Cutting a C₂₄H₁₄ hydrocarbon with five hexagons and one heptagon into fragments: lower bounds in the Hubbard model

The molecule is C₂₄H₁₄, with the SMILES C1=CC=C2C(=C1)C1=CC=CC3=C1C1=C(C=C3)C=CC3=C1C2=CC=C3. Its 24 carbons, numbered in that order, have one π orbital each, and the 29 bonds are 1–2–3–4–5–6, 7–8–…–16, 17–18–…–24, 1–6, 4–21, 5–7, 7–12, 11–16, 13–20, 14–17 and 19–24. The Hamiltonian is H = −t Σ hᵢⱼ + U Σ nᵢ↑nᵢ↓, where hᵢⱼ = Σσ (c†ᵢσ cⱼσ + h.c.) hops along a bond. Here t = 1 and U = 12, so energies are in units of t.

We bound E₀, the lowest energy of this finite lattice model with 24 π electrons, using interacting pieces of at most seven atoms.

Bounds are rounded outwards (lower ones down, upper ones up). Gaps and percentages come from the printed numbers.

From above, the best determinant found, which breaks spin symmetry with |n↑ − n↓| up to 0.99, gives −4.465 and a matrix-product state of bond dimension 300 gives E₀ ≤ −6.157, with a hopping energy of −12.0. For a lower bound, put xᵢ = nᵢ − 1 and qᵢ = xᵢ²/2. Since Σxᵢ = 0, the on-site terms equal 12Σqᵢ, and any multiple μΣxᵢ can be subtracted. If H is cut into pieces, E₀ is at least the sum of their lowest eigenvalues, each taken over all electron numbers N and spins S (Anderson's bound).

Start with the stars (an atom and its neighbours). Each term is shared equally among those of the 24 pieces that contain it. Here μ = 0. Like pieces share a row.

piece | how many | N, S | energy ≥
−(1/2)(h₁₂ + h₂₃) + 4(q₁ + q₂ + q₃) | 4 | 3, 1/2 | −0.3539
−(1/2)(h₁₆ + h₅₆) + 4(q₁ + q₆) + 3q₅ | 10 | 3, 1/2 | −0.3773
−(1/2)(h₃₄ + h₄₅ + h₄,₂₁) + 4q₃ + 3(q₄ + q₅ + q₂₁) | 4 | 4, 1 | −0.5769
−(1/2)(h₇,₁₂ + h₁₁,₁₂ + h₁₂,₁₃) + 3(q₇ + q₁₁ + q₁₂ + q₁₃) | 3 | 4, 1 | −0.6017
−(1/2)(h₁₀,₁₁ + h₁₁,₁₂ + h₁₁,₁₆) + 4(q₁₀ + q₁₆) + 3(q₁₁ + q₁₂) | 3 | 4, 1 | −0.5516

So E₀ ≥ −4×0.3539 − 10×0.3773 − 4×0.5769 − 3×0.6017 − 3×0.5516 = −10.9561. The pieces' ground states disagree: ⟨h₃₄⟩ is 0.61 in {3, 4, 5, 21} but 0.79 in {2, 3, 4} (the symmetry-averaged trial state has 0.44), and ⟨q₁₂⟩ is 0.029 in {12, 13, 14, 20} but 0.076 in {7, 11, 12, 13} (the trial state has 0.023). Moving a little of a term to the piece where it contributes the higher energy raises the sum.

The next table tunes the shares, then adds a free-electron piece that spans the whole graph (its minimum is −Σ|one-electron levels|), and then lets overlapping pieces trade terms Sᵢ·Sⱼ, xᵢxⱼ and longer hops that cancel in the sum. Each entry has its own tuned μ.

pieces | how many | atoms in each | equal | tuned | free piece | trades | gap/hopping energy | seconds
bonds | 29 | 2 | −20.75 | −20.46 | −19.90 | −19.90 | 115% | 2.1
stars | 24 | 3–4 | −10.96 | −7.90 | −7.90 | −7.83 | 14% | 8.0
connected triples | 44 | 3 | −12.40 | −9.82 | −9.82 | −9.78 | 30% | 10
hexagons and heptagons | 6 | 6–7 | −8.61 | −8.39 | −8.39 | −8.37 | 18% | 60
connected sets of four | 79 | 4 | −11.87 | −7.57 | −7.57 | −7.32 | 9.7% | 120
bonds with all their neighbours | 29 | 4–6 | −10.23 | −7.14 | −7.14 | −6.92 | 6.4% | 77

For the bonds with all their neighbours, the three steps remove 76%, 0% and 5% of the equal shares' gap. The stars end above the hexagons and heptagons, although the latter have up to seven atoms.

Here is a whole certificate on the stars, with the shares from the column “tuned” rounded. Here μ = 0. Copies are images under the twofold symmetry of H. A piece's slack is its mean in the symmetry-averaged trial state less its bound.

piece | copies | N, S | energy ≥ | slack
−0.5h₁₂ − 0.55h₂₃ + 10.75q₂ + 1.55q₃ | 2 | 3, 1/2 | −0.299 | 0.050
−0.45h₁₆ − 0.4h₅₆ + 1.25q₁ − 0.05q₅ + 8.75q₆ | 2 | 3, 1/2 | −0.242 | 0.043
−0.6h₃₄ − 0.5(h₄₅ + h₄,₂₁) + 1.7q₃ + 11.4q₄ + 0.35q₅ + 0.45q₂₁ | 2 | 4, 1 | −0.411 | 0.105
−0.5(h₄,₂₁ + h₂₀,₂₁) − 0.6h₂₁,₂₂ + 0.3q₄ + 0.55q₂₀ + 11q₂₁ + 1.6q₂₂ | 2 | 4, 1 | −0.425 | 0.114
−0.4h₇₈ − 0.5h₈₉ − 0.05q₇ + 9.65q₈ + 1.15q₉ | 2 | 3, 1/2 | −0.254 | 0.051
−0.5(h₇,₁₂ + h₁₁,₁₂ + h₁₂,₁₃) + 0.6q₇ + 0.55q₁₁ + 10.9q₁₂ + 0.65q₁₃ | 2 | 4, 1 | −0.390 | 0.113
−0.5h₈₉ − 0.55h₉,₁₀ + 0.75q₈ + 9.7q₉ + 1.1q₁₀ | 2 | 3, 1/2 | −0.320 | 0.053
−0.45h₉,₁₀ − 0.4h₁₀,₁₁ + 1.15q₉ + 9.25q₁₀ − 0.05q₁₁ | 2 | 3, 1/2 | −0.233 | 0.045
−0.6(h₁₀,₁₁ + h₁₁,₁₆) − 0.5h₁₁,₁₂ + 1.65q₁₀ + 11.55q₁₁ − 0.1q₁₂ + 1.45q₁₆ | 2 | 3, 1/2 or 5, 1/2 | −0.451 | 0.115
−0.4h₁₁,₁₆ − 0.5h₁₅,₁₆ − 0.05q₁₁ + 1.45q₁₅ + 9.1q₁₆ | 2 | 3, 1/2 | −0.259 | 0.045
−0.5(h₁₂,₁₃ + h₁₃,₁₄ + h₁₃,₂₀) + 0.65(q₁₂ + q₂₀) + 10.8q₁₃ + 0.55q₁₄ | 1 | 4, 1 | −0.392 | 0.113
−0.5h₁₃,₁₄ − 0.6(h₁₄,₁₅ + h₁₄,₁₇) − 0.1q₁₃ + 11.55q₁₄ + 1.45(q₁₅ + q₁₇) | 1 | 3, 1/2 or 5, 1/2 | −0.456 | 0.114
−0.4h₁₄,₁₅ − 0.5h₁₅,₁₆ − 0.05q₁₄ + 9.1q₁₅ + 1.45q₁₆ | 2 | 3, 1/2 | −0.259 | 0.042

So E₀ ≥ −2×0.299 − 2×0.242 − 2×0.411 − 2×0.425 − 2×0.254 − 2×0.390 − 2×0.320 − 2×0.233 − 2×0.451 − 2×0.259 − 0.392 − 0.456 − 2×0.259 = −7.934. The slacks of all copies add up to 1.779, which is this certificate's gap up to rounding, and 13% of that lies in the piece on {10, 11, 12, 16} and its image. The best entry in the table of all the cuts gives −6.92 ≤ E₀ ≤ −6.157.